7 repelling beads joined by 11 springs

Classical beads a to g move in a plane. Each of the springs ab, ae, bc, bd, be, bf, cd, cf, de, df, fg has the energy r²/2, and each of the 21 pairs of beads adds 1/r, r being their distance. Springs can cross. Enclose the lowest energy E₀.

Bounds are rounded outwards (lower ones down, upper ones up), the best c down, and energies in other dimensions up. Unless stated otherwise, gaps come from the printed bounds, and shares of the gap are rounded so that they add up.

For any w > 0, 1/r ≥ m(w) − wr²/2 with m = (3/2)w^(1/3), and equality at w = 1/r³. Giving each pair a weight w leaves Σ m(w) plus a quadratic form in the positions, with the matrix Ω = L − L(w), where L is the springs' graph Laplacian and L(w) that of the weights. So Ω ⪰ 0 proves E₀ ≥ Σ m(w).

Equal weights. The degrees are 2, 5, 3, 4, 3, 4, 1, and det(λ − L) = λ(λ⁶ − 22λ⁵ + 191λ⁴ − 826λ³ + 1839λ² − 1940λ + 728). Its lowest nonzero root, 0.8057, must cover the eigenvalue 7w of L(w), so w = 0.1151 and E₀ ≥ 15.32.

Paths. There are 11, 8, 2 pairs at graph distances D = 1, 2, 3. Try w = c/D³. By Cauchy–Schwarz a pair's r² is at most D times the sum of r² along a shortest path, so it loads each spring there by c/D², shared equally among such paths. The loads, divided by c, are
fg: 1 + 3/4 + 2/9 = 1.9722
bf: 1 + (5/2)/4 + (3/2)/9 = 1.7917
ab: 1 + (5/2)/4 + 1/9 = 1.7361
de df: 1 + (3/2)/4 + (1/2)/9 = 1.4306
bc: 1 + (3/2)/4 = 1.375
be: 1 + 1/4 + (1/2)/9 = 1.3056
cf: 1 + 1/4 = 1.25
ae bd cd: 1 + (1/2)/4 = 1.125
Loads up to 1 keep Ω ⪰ 0, so c ≈ 0.5070. The unrounded c gives m ≈ 1.1961, 0.5981, 0.3987 and E₀ ≥ 18.73. Testing Ω directly allows c = 0.602, for 19.84.

Free weights. E is convex in the Gram matrix of the beads, so its minimum in 6 dimensions is easy to find, and its unrounded distances give the best w, here rounded down.
pairs | D | r | w | m | r in 2D
ab | 1 | 1.241 | 0.523 | 1.2085 | 1.24
ae | 1 | 1.039 | 0.89 | 1.4429 | 1.03
bc | 1 | 1.117 | 0.717 | 1.3426 | 0.99
bd | 1 | 0.948 | 1.17 | 1.5806 | 0.89
be | 1 | 1.059 | 0.842 | 1.4164 | 1.04
bf | 1 | 1.291 | 0.465 | 1.1621 | 1.52
cd | 1 | 1.040 | 0.889 | 1.4423 | 1.18
cf | 1 | 1.028 | 0.92 | 1.4589 | 0.95
de | 1 | 1.188 | 0.597 | 1.2630 | 1.19
df | 1 | 1.145 | 0.666 | 1.3099 | 1.02
fg | 1 | 1.289 | 0.466 | 1.1629 | 1.29
ac | 2 | 2.274 | 0.085 | 0.6595 | 2.17
ad | 2 | 1.949 | 0.135 | 0.7695 | 1.92
af | 2 | 2.495 | 0.0643 | 0.6009 | 2.75
bg | 2 | 2.533 | 0.0615 | 0.5921 | 2.81
ce | 2 | 1.897 | 0.146 | 0.7898 | 1.97
cg | 2 | 2.164 | 0.0986 | 0.6930 | 2.09
dg | 2 | 2.359 | 0.0761 | 0.6357 | 2.22
ef | 2 | 2.100 | 0.107 | 0.7121 | 2.18
ag | 3 | 3.671 | 0.0202 | 0.4085 | 4.03
eg | 3 | 3.329 | 0.0271 | 0.4506 | 3.41
Ω has the diagonal 0.283, 1.222, 0.144, 0.467, 0.391, 1.312, 0.251, and exact elimination finds only the positive pivots 0.283, 0.416, 0.07, 0.02, 0.006, 0.004. So E₀ ≥ 21.10. Weights of 14 digits (<0.01 s) give 21.11, and with the best of 150 descents in 2D,
21.11 ≤ E₀ ≤ 21.25.

Relative to the upper bound, the gap is 28% with equal weights, 12% with paths, 6.6% with the best c and 0.66% with free weights. The relaxed optimum spans 3 dimensions (numerically), with Σx² = 9.22, 1.20, 0.792 along its principal axes. The trial has Σx² = 10.8, 1.19. Of the gap, from unrounded values, 3.8% is the quadratic form Ω, and the tangents lose 96.2%, led by the rows of bf (23.4%), cd (18.1%) and bc (14.1%). The best energies found in 1D (23.73) and in 3D (21.12) obey the same bound.